Ising model on the square lattice of alternating rows, with J₁, J₁′, J₁″, J₂, J₃ and J₃″

The infinite square lattice of alternating rows consists of the integer points (x, y), of type A for even y and B for odd y, with metric R² = x² + y². Each site has a spin σ = ±1, and H = Σ J σᵢσⱼ, counting each pair once, with couplings labelled by symmetry class.

class | R² | example | pairs per site
1 | 1 | (0,0) to (0,1), A–B | 1
1′ | 1 | (0,0) to (1,0), A–A | 1/2
1″ | 1 | (0,1) to (1,1), B–B | 1/2
2 | 2 | (0,0) to (1,1), A–B | 2
3 | 4 | (0,0) to (0,2), A–A, ends share 1 class-1 neighbour | 1/2
3″ | 4 | (0,−1) to (0,1), B–B, ends share 1 class-1 neighbour | 1/2

Bound the ground-state energy per site, E₀, for (J₁, J₁′, J₁″, J₂, J₃, J₃″) = (10, 8, 7, 7, 6, 5), (10, 6, −9, 3, 7, 10), (3, −3, −1, −1, 2, −3) and (4, −4, 4, 1, 2, 1).

With spatial averages C = ⟨σᵢσⱼ⟩, the energy per site is E = J₁C₁ + (1/2)J₁′C₁′ + (1/2)J₁″C₁″ + 2J₂C₂ + (1/2)J₃C₃ + (1/2)J₃″C₃″. An inequality that holds in every state of a small cluster can be averaged over all the cluster's symmetry images. That makes it a linear constraint on these moments in any configuration, periodic or not. Below, a, b, c, … are the values on a cluster's sites, in order, and brackets give the classes of their pairs. Each step adds a constraint that the last optimum violates, and minimizes E again. The steps were picked from a wider search, with the final certificate known.

For (10, 8, 7, 7, 6, 5), E = 10C₁ + 4C₁′ + (7/2)C₁″ + 14C₂ + 3C₃ + (5/2)C₃″. Term by term, E ≥ −37 at the moments (C₁, C₁′, C₁″, C₂, C₃, C₃″) = (−1, −1, −1, −1, −1, −1).
On the right triangle a (0,0), b (1,0), c (0,1) [ac in class 1; ab in 1′; bc in 2], ⟨(a+b+c)²⟩ = 3 + 2C₁ + 2C₁′ + 2C₂ ≥ 1, as the sum is odd, so L₁ = 1 + C₁ + C₁′ + C₂ ≥ 0. It was −2 at the last optimum; now linear programming gives E ≥ −29 at (−1, 1, −1, −1, −1, −1).
On the right triangle a (0,0), b (0,1), c (1,1) [ab in 1; bc in 1″; ac in 2], (a+b+c)² ≥ 1 gives L₂ = 1 + C₁ + C₁″ + C₂ ≥ 0. It was −2; now E ≥ −22 at (−1, 1, 1, −1, −1, −1).
On (0,0), (1,1), (0,2) [ab, bc in 2; ac in 3], (a+b+c)² ≥ 1 gives L₃ = 1 + 2C₂ + C₃ ≥ 0. It was −2; now E ≥ −16 at (−1, 1, 1, −1, 1, −1).
On (0,−1), (1,0), (0,1) [ab, bc in 2; ac in 3″], (a+b+c)² ≥ 1 gives L₄ = 1 + 2C₂ + C₃″ ≥ 0. It was −2; now E ≥ −31/2 at (−1, 0, 0, 0, −1, −1).
On (0,0), (0,1), (0,2) [ab, bc in 1; ac in 3], (a+b+c)² ≥ 1 gives L₅ = 1 + 2C₁ + C₃ ≥ 0. It was −2; now E ≥ −13 at (0, −1, −1, 0, −1, −1).
The certificate is E + 13 = 4L₁ + (7/2)L₂ + (7/4)L₃ + (3/2)L₄ + (5/4)L₅ + (1 + C₃″), in which no term is negative. From above, a search of periodic cells suggests σ = −1 only where 2x + y ≡ 0, 3 mod 4 (4-site cell). Per cell 2 of 4, 2 of 2, 2 of 2, 4 of 8, 2 of 2 and 2 of 2 pairs are antiparallel, which matches the optimum, so E₀ = −13.
Relative to the ordering energy (a uniformly random configuration’s energy minus this one’s), 13, the gap went 185%, 123%, 69%, 23%, 19%, 0, and dropping one constraint reopens it to 46% (L₁), 38% (L₂), 12% (L₃), 23% (L₄) or 19% (L₅). For general couplings the multipliers are J₁′/2 on L₁, J₁″/2 on L₂, (J₁′ + J₁″ + 2J₃ − 2J₁)/4 on L₃, (J₁ − J₁′ − J₁″ + 2J₂ − J₃)/2 on L₄, (2J₁ − J₁′ − J₁″)/4 on L₅ and (J₁′ + J₁″ + J₃ + J₃″ − J₁ − 2J₂)/2 on (1 + C₃″). Varying J₁″ alone, the proof holds for 5 ≤ J₁″ ≤ 10. Below 5 the structure is beaten by σ = +1 on type A and σ = −1 on type B, with moments (−1, 1, 1, −1, 1, 1).

For (10, 6, −9, 3, 7, 10), E = 10C₁ + 3C₁′ − (9/2)C₁″ + 6C₂ + (7/2)C₃ + 5C₃″. With L₁ to L₅, E ≥ −16 at (−1, 0, 1, 0, 1, −1).
The certificate is E + 16 = 3L₁ + (3/2)L₄ + (7/2)L₅ + (9/2)(1 − C₁″) + (7/2)(1 + C₃″). Take σ = −1 only at (0,0), (0,1), (1,1), (1,2), with periods (2,0), (0,4) (8-site cell). Per cell 4 of 8, 4 of 4, 0 of 4, 8 of 16, 4 of 4 and 4 of 4 pairs are antiparallel, and the moments are (0, −1, 1, 0, −1, −1), so E₀ = −16.
Relative to the ordering energy, 16, dropping one constraint reopens the gap to 19% (L₁), 19% (L₄) or 44% (L₅). The simpler choice of σ = +1 on type A and σ = −1 on type B has moments (−1, 1, 1, −1, 1, 1), so the certificate's nonzero term is 1 + C₃″ = 2, and it lies (7/2)·2 = 7 above the lower bound.

For (3, −3, −1, −1, 2, −3), E = 3C₁ − (3/2)C₁′ − (1/2)C₁″ − 2C₂ + C₃ − (3/2)C₃″. With L₁ to L₅, E ≥ −15/2 at (−1, 1, 1, 1, 1, 1).
On the sites of L₁, (a−b+c)² ≥ 1 gives L₆ = 1 + C₁ − C₁′ − C₂ ≥ 0. It was −2; now E ≥ −5 at (0, 0, 1, 1, −1, 1).
On the sites of L₂, (a+b−c)² ≥ 1 gives L₇ = 1 + C₁ − C₁″ − C₂ ≥ 0. It was −1; now E ≥ −9/2 at (0, 1, 1, 0, −1, 1).
The certificate is E + 9/2 = (1/2)L₅ + (3/2)L₆ + (1/2)L₇ + (1/2)(1 + C₃) + (3/2)(1 − C₃″). Take σ = +1 only where y ≡ 0 mod 4 (4-site cell). Per cell 2 of 4, 0 of 2, 0 of 2, 4 of 8, 2 of 2 and 0 of 2 pairs are antiparallel, which matches the optimum, so E₀ = −9/2.
Relative to the ordering energy, 9/2, the gap went 67%, 11%, 0, and dropping one constraint reopens it to 22% (L₅), 44% (L₆) or 11% (L₇). For general couplings the multipliers are (J₁ + 2J₂)/2 on L₅, −J₁′/2 on L₆, (J₁′ − 4J₂)/2 on L₇, (4J₂ − J₁′ − J₁″)/2 on (1 − C₁″), (J₃ − J₁ − 2J₂)/2 on (1 + C₃) and −J₃″/2 on (1 − C₃″). Varying J₃ alone, the proof holds for J₃ ≥ 1. Below 1 the structure is beaten by σ = +1 on type A and σ = −1 on type B, with moments (−1, 1, 1, −1, 1, 1).

For (4, −4, 4, 1, 2, 1), E = 4C₁ − 2C₁′ + 2C₁″ + 2C₂ + C₃ + (1/2)C₃″. With L₁ to L₇, E ≥ −11/2 at (0, 1, −1, 0, −1, −1).
The certificate is E + 11/2 = 2L₂ + L₅ + 2(1 − C₁′) + (1/2)(1 + C₃″). Take σ = −1 only at (0,0), (1,0), (0,1), (1,3), with periods (2,0), (0,4) (8-site cell). Per cell 4 of 8, 0 of 4, 4 of 4, 8 of 16, 4 of 4 and 4 of 4 pairs are antiparallel, which matches the optimum, so E₀ = −11/2.
Relative to the ordering energy, 11/2, dropping one constraint reopens the gap to 55% (L₂). Dropping just L₅ costs nothing. The simpler choice of σ = +1 on type A and σ = −1 on type B has moments (−1, 1, 1, −1, 1, 1), so the certificate's nonzero term is 1 + C₃″ = 2, and it lies (1/2)·2 = 1 above the lower bound.

The searches whose results were kept took 0.5 s.